¹⁴⁸Dy in the g7/2–d5/2–d3/2–h11/2–s1/2 shell model with a surface delta force

¹⁴⁸Dy is modelled as 16 protons outside an inert ¹³²Sn core, in the finite basis of the orbits 0g7/2, 1d5/2, 1d3/2, 0h11/2 and 2s1/2 at ε = 0, 1, 2.4, 2.8 and 3 MeV. They interact only through the surface delta force −4πA δ(Ω₁₂), with all radial integrals set to 1 and A = 0.12 MeV. Bound the ground-state energy E, the lowest of 3.2×10⁷ levels.

After allowing for any numerical error, bounds are rounded outwards (lower ones down, upper ones up). Gaps come from the printed numbers.

Some diagonal elements of the interaction V, in MeV:
d5/2–d5/2, J = 0, 2, 4: −0.36, −0.08, −0.03
d5/2–d3/2, J = 1…4: 0, −0.04, 0, −0.14
d5/2–h11/2, J = 3…8: −0.31, 0, −0.12, 0, −0.06, 0
d3/2–d3/2, J = 0, 2: −0.24, −0.05
d3/2–h11/2, J = 4…7: 0, −0.05, 0, −0.16
h11/2–h11/2, J = 0, 2, 4, 6, 8, 10: −0.72, −0.18, −0.09, −0.06, −0.04, −0.02
Between J = 0 pairs in g7/2, d5/2, d3/2, h11/2, s1/2, V ≈ [−0.48, −0.42, −0.34, −0.59, −0.24; −0.42, −0.36, −0.29, −0.51, −0.21; −0.34, −0.29, −0.24, −0.42, −0.17; −0.59, −0.51, −0.42, −0.72, −0.29; −0.24, −0.21, −0.17, −0.29, −0.12].

Average over all determinants of (g7/2)⁸ (d5/2)⁶ (d3/2)². Pair counts times means of the unrounded V are 28·(−0.06857) for g7/2–g7/2, 48·(−0.06000) for g7/2–d5/2, 16·(−0.06000) for g7/2–d3/2, 15·(−0.07200) for d5/2–d5/2, 12·(−0.06000) for d5/2–d3/2 and 1·(−0.08000) for d3/2–d3/2. With Σε = 10.8, this centroid gives E ≤ 3.17.

H is the sum over 120 pairs of V + (ε₁ + ε₂)/15, whose lowest eigenvalues are at least −1.704 (J = 0⁺), −0.772 (J = 2⁺), −0.396 (J = 4⁺) and −0.166 (J = 6⁺). So E ≥ 120·(−1.704) ≥ −204.48. By Yang's bound one pair state holds at most 16·18/(2·32) = 9/2 pairs, so filling the multiplets gives E ≥ (9/2)·(−1.704) + (45/2)·(−0.772) + (81/2)·(−0.396) + (105/2)·(−0.166) ≥ −49.80.

Minimizing ⟨H⟩ over two-body density matrices that obey necessary conditions gives a lower bound. Coupled to good angular momentum, the matrix has 160 entries. D, Q and G require ⟨O†O⟩ ≥ 0 for O = aa, a†a† and a†a, and T1 and T2 require ⟨O†O + OO†⟩ ≥ 0 for a†a†a† and a†a†a, in blocks labelled by the rank and parity of O. Where a row's optimum clearly violates a block not yet imposed, one is named.
conditions | blocks, largest size | E ≥ | gap | violated eigenvalue | time
D | 17, 9 | −204.45 | 20057% | G(1⁺): −8.8 | 30 ms
DQ | 34, 9 | −202.81 | 19898% | G(1⁺): −7.0 | 70 ms
DG | 37, 14 | 1.28 | 83% | Q(0⁺): −0.38 | 0.1 s
DQG | 54, 14 | 1.74 | 39% | T2(13/2⁻): −0.032 | 0.2 s
+T1 | 81, 37 | 1.80 | 33% | T2(7/2⁺): −0.016 | 1 s
+T2 | 112, 118 | 1.97 | 17% | – | 17 s
From above, Hartree–Fock (0.2 s) gives 3.09 and seniority 0 (110 states, 0.1 s) gives 2.14. So 1.97 ≤ E ≤ 2.14 MeV, with the lower bound from the +T2 row, whose own certificate isn't printed. Gaps to that upper bound are shares of 1.03 MeV, the trial state's gain below the centroid, and include that state's own error.

In the trial state, the DQG certificate's squares make up its gap of 0.40 MeV (G 50%, Q 38%, D 12%). Of its 20 G blocks, these matter most. Listed, from unrounded values, are the lowest eigenvalue at the DQ optimum, the MeV lost if the block is dropped, its squares' value in the trial state, and the main transitions in its leading square.
block | eigenvalue | loss | value | transitions
(1⁺) | −7.00 | 0.80 | 0.002 | 31% h11/2→h11/2, 25% d5/2→d5/2, 18% d5/2→g7/2
(3⁺) | −7.00 | 0.48 | 0.01 | 25% d5/2→g7/2, 17% s1/2→g7/2, 14% g7/2→g7/2
(3⁻) | −7.00 | 0.14 | 0.06 | 51% h11/2→d5/2, 45% h11/2→g7/2
(2⁻) | −7.00 | 0.13 | 0.03 | 97% h11/2→g7/2
(4⁻) | −7.00 | 0.070 | 0.02 | 34% h11/2→d3/2, 33% h11/2→g7/2, 21% h11/2→d5/2
(2⁺) | −7.00 | 0.046 | 0.03 | 52% d5/2→g7/2, 18% g7/2→d5/2, 8% s1/2→d3/2
(5⁺) | −7.00 | 0.040 | <0.001 | 35% d3/2→g7/2, 32% g7/2→g7/2, 16% d5/2→g7/2
(6⁻) | −7.00 | 0.036 | 0.01 | 43% h11/2→d5/2, 18% s1/2→h11/2, 14% h11/2→s1/2

The orbits' occupations (uncertified), and the number of pairs in the fullest J = 0 state, with I the total spin:
optimum | g7/2 | d5/2 | d3/2 | h11/2 | s1/2 | pairs | ⟨I²⟩
DQ | 4.00 | 3.00 | 2.00 | 6.00 | 1.00 | 120.00 | −4368.0
DQG | 7.81 | 5.70 | 1.47 | 0.90 | 0.11 | 1.58 | 0.01
+T1 | 7.82 | 5.68 | 1.40 | 0.99 | 0.11 | 1.68 | 0.0
+T2 | 7.86 | 5.73 | 1.32 | 0.98 | 0.11 | 1.61 | 1.1
Hartree–Fock | 8.00 | 6.00 | 1.99 | 0 | 0.01 | 1.00 | 3.1
seniority 0 | 7.87 | 5.74 | 1.19 | 1.08 | 0.12 | 1.70 | 0

With ⟨H⟩ ≤ 2.14 added, the last rung proves that the lowest state has, on average, 7.59 to 7.99 nucleons in g7/2, 5.27 to 5.97 in d5/2, 0.52 to 1.99 in d3/2, 0.30 to 1.85 in h11/2 and 0.00 to 0.53 in s1/2.